A strict-correlation bound on the ground state of three electrons hopping on 11 sites of a diamond lattice

A finite lattice model has three spin-polarized electrons, at most one per site. With coordinates in units of 1/√3, the sites are A (1,4,0), B (2,1,1), C (0,3,1), D (2,5,1), E (3,0,2), F (1,2,2), G (3,4,2), H (1,6,2), J (0,1,3), K (2,3,3), L (1,4,4). The Coulomb pair energy 60/r is rounded to w = 60, 37, 31, 26, 24, 21, 20, 16 at squared distances r² = 1, 8/3, 11/3, 16/3, 19/3, 8, 9, 40/3. A trap 6r² around F gives the rounded site energies v = A 16, B 6, C 6, D 22, E 16, F 0, G 16, H 32, J 6, K 6, L 16. With n_i counting the particles on site i, the Hamiltonian is Ĥ = T + Σ v_i n_i + W, where W is the total repulsion and T hops with amplitude −t = −3 along the bonds AC, AD, BE, BF, CF, DG, DH, FJ, FK, GK, KL. E₀ is its lowest eigenvalue.

Bounds are rounded outwards (lower ones down, upper ones up). Gaps come from the printed numbers.

The pair energies are
   B  C  D  E  F  G  H  J  K  L
A 31 60 60 21 37 37 37 24 31 26
B    37 26 60 60 31 20 37 37 24
C       37 24 60 31 31 37 37 31
D          20 31 60 60 21 37 31
E             37 26 16 31 31 21
F                37 26 60 60 37
G                   37 24 60 37
H                      20 31 37
J                         37 31
K                            60

Upper bounds. Without hopping, a best configuration (list of occupied sites) is AEJ, with repulsion 21 + 24 + 31 = 76 and site energy 38, so E₀ ≤ 114. A trial vector from diagonalizing 165 states gives E₀ ≤ 107.98, with ⟨n⟩ = A 0.41, B 0.23, C 0.09, D 0.40, E 0.76, F 0.06, G 0.07, H 0.04, J 0.83, K 0.03, L 0.09 (rounding makes them total 3.01). Gaps are relative to the 6.02 that hopping gains.

Lower bounds. For any potential u, Ĥ = (T + Σ (v_i + u_i) n_i) + (W − Σ u_i n_i). The first part describes free fermions, and is at least the sum of its lowest filled levels, which are rounded down here. The second is classical, and is at least its minimum over the 165 configurations.
1. Take u = 0. The filled levels sum to −3.85 + 4.61 + 5.14 = 5.90. The classical minimum is 67, at EHJ. So E₀ ≥ 72.90 (gap 583%).
2. Take u = −v, which leaves bare hopping. The filled levels sum to −7.12 − 5.09 − 3.78 = −15.99. The classical minimum is 76 + 38 = 114, at AEJ (tied with CEL). So E₀ ≥ 98.01 (gap 166%).
3. Take the mean field of the trial occupations, Σ_{j≠i} w_ij ⟨n_j⟩, rounded and shifted: u = (18, 49, 44, 15, 2, 69, 34, 20, 0, 44, 17). The filled levels sum to 5.85 + 17.75 + 31.51 = 55.11. The classical minimum is 106 − 138 = −32, at BFH. So E₀ ≥ 23.11 (gap 1410%).
4. Maximize over u, which is Kohn–Sham theory with the strictly correlated functional, and round: u = (14, 25, 23, 9, 12, 38, 17, 0, 21, 28, 12). The filled levels sum to 24.46 + 25.69 + 26.41 = 76.56. The classical minimum is 76 − 47 = 29, at AEJ (tied with 9 others). So E₀ ≥ 105.56 (gap 40%).

Before u is rounded, mixtures of the free ground states and of the classical minima share one density, A 0.35, B 0.29, C 0.25, D 0.30, E 0.64, F 0.12, G 0.07, H 0.06, J 0.61, K 0.10, L 0.23 (uncertified; rounding makes them total 3.02). The gap of 2.42 has two sources: the trial vector lies 1.15 above step 4's sum of levels and 1.27 above its classical minimum. Eight of the vector's likeliest configurations are
configuration | repulsion W | Σu | W − Σu above its minimum | probability
AEJ | 21 + 24 + 31 = 76 | 47 | 0 | 0.271
DEJ | 20 + 21 + 31 = 72 | 42 | 1 | 0.257
BDJ | 26 + 37 + 21 = 84 | 55 | 0 | 0.109
ABJ | 31 + 24 + 37 = 92 | 60 | 3 | 0.059
EGJ | 26 + 31 + 24 = 81 | 50 | 2 | 0.040
CEL | 24 + 31 + 21 = 76 | 47 | 0 | 0.037
AEL | 21 + 26 + 21 = 68 | 38 | 1 | 0.028
EHJ | 16 + 31 + 20 = 67 | 33 | 5 | 0.025

Changing the hopping, with u optimized anew and each gap relative to that hopping's gain:
t | E₀ ≥, with u = 0 | E₀ ≥, best u | E₀ ≤ | gap
1 | 78.1 | 112.21 | 113.14 | 108%
3 | 72.9 | 105.56 | 107.98 | 40%
10 | 43.5 | 72.90 | 79.65 | 20%
30 | −59.2 | −28.40 | −19.68 | 6.5%
100 | −430.7 | −398.22 | −388.62 | 1.9%